Zero-point isotope shift between ¹⁰B¹²C⁻ and ¹¹B¹²C⁻

The ³Π state of ¹⁰B¹²C⁻, not rotating and with electron spin ignored, is modelled in cm⁻¹ on the whole line by

H = −11.1491 d²/dx² + V, V = 43570y² + 700y³ + 300y⁴ − 900y⁵, y = 1 − e⁻ˣ < 1.

Here x = 1.9(r − 1.424) for a bond length r in Å, and the reduced mass 5.45839 u gives the kinetic coefficient K = 11.1491. V was fitted to B3LYP/def2-TZVPPD energies from 1.20 to 1.82 Å (rms error 2 cm⁻¹ about its unrounded minimum) and made to keep a single well outside that range; the rounded numbers define H.

For ¹¹B¹²C⁻ (reduced mass 5.74166 u) V is the same and K = 10.599. With E(K) the lowest eigenvalue, bound Δ = E(11.1491) − E(10.599), and the rms spread of r in ¹⁰B¹²C⁻. All claims are about this model, not about experiment.

Bounds, including derived ones and any figure marked "at least", are rounded outwards (lower ones down, upper ones up). Percentages of Δ come from the printed bounds, and ⟨V⟩ is the printed upper bound less the kinetic energy.

Sturm's theorem gives V ≥ 43395y², a Morse curve, so at each K used below

E(K) ≥ √(43395K) − K/4.

This is 692.78 for ¹⁰B¹²C⁻ and 675.54 for ¹¹B¹²C⁻. The state exp(−px − be⁻ˣ) has kinetic energy Kp/2. For ¹⁰B¹²C⁻, p = 62.01 and b = 62.5 give 345.677846 and ⟨V⟩ ≈ 348.607184, so E ≤ 694.285030, with energy variance 1.219. For ¹¹B¹²C⁻, p = 63.61 and b = 64.1 give 337.101195 and ⟨V⟩ ≈ 339.904403, so E ≤ 677.005598, with energy variance 1.148. From V ≥ 43400y² − 1, the next levels are at least 2060 and 2009. Temple's inequality subtracts 1.219/1365.7 and 1.148/1332.0, leaving the lower bounds 694.284137 and 677.004735.

Subtracting gives 15.7 ≤ Δ ≤ 18.8 with the Morse bound. But H is linear in K, so E(K) is concave, and the slope Δ/0.5501 lies between those of chords reaching a distance h further out on either side, to fictitious masses. Errors in E are then multiplied by 0.5501/h, while curvature costs more as h grows. With h = 2, the Morse formula gives E(13.1491) ≥ 752.09 and E(8.599) ≥ 608.71, so

(752.09 − 694.28503)/2 ≤ Δ/0.5501 ≤ (677.005598 − 608.71)/2, or 15.8 ≤ Δ ≤ 18.8.

The table repeats this with three grades of bound on E, each also calculated at the fictitious masses. The last multiplies the trial state by a sextic in y (4 ms per mass), which gives [694.284689, 694.284690] and [677.005266, 677.005267] for the two real ones.

Δ from | Morse | Temple | Temple, 7 functions
subtraction | [15.7, 18.8] | [17.2785, 17.2803] | [17.279422, 17.279424]
h = 5 | [15.2, 20.5] | [15.4, 20.3] | [15.4, 20.3]
h = 2 | [15.8, 18.8] | [16.3, 18.5] | [16.3, 18.5]
h = 0.4 | [14.7, 19.7] | [16.90, 17.68] | [16.91, 17.68]
h = 0.1 | [8, 26] | [17.01, 17.55] | [17.02, 17.55]
h = 0.02 | [−25, 58] | [17.02, 17.54] | [17.05, 17.52]

With the Morse bound, chords at h = 2 narrow the width from 18% of Δ to 17%. With Temple's, subtraction (0.010% of Δ) beats the best chords (3.0%, at h = 0.02). With 7 functions, subtraction (1.2×10⁻⁵% of Δ) beats the best chords (2.7%, at h = 0.02). The table's best ends give 17.279422 ≤ Δ ≤ 17.279424 cm⁻¹. The harmonic rule √43570·(√11.1491 − √10.599) = 17.41183 is too high by at least 0.13; less the Morse term 0.5501/4 it is 17.27431, too low by at least 0.0051.

The slope dE/dK is ⟨−d²/dx²⟩. Chords to K = 11.1491 ± 0.01, with 11 functions, put it between 31.009 and 31.0231, so Heisenberg's inequality gives Var x ≥ 1/(4·31.0231). In the other direction, the sum rule Σₙ(Eₙ − E₀)|x₀ₙ|² = 11.1491 gives Var x ≤ 11.1491/(E₁ − E₀). From V ≥ 43500(y + 0.0005)² − 3, E₂ ≥ 3411, and Lehmann's method with 10 functions proves E₁ − E₀ ≥ 1372.36. Dividing by the scale 1.9 Å⁻¹, the rms spread of r in ¹⁰B¹²C⁻ lies in [4.724, 4.744] pm. A grid solution has 4.735 pm, with 0.79% of the sum rule beyond n = 1 (both uncertified). The harmonic value 4.7070 pm is too low by at least 0.016 pm.

Gaps and ratios use the printed bounds unless stated. Intermediate decimals and uncertified values are each rounded from full precision.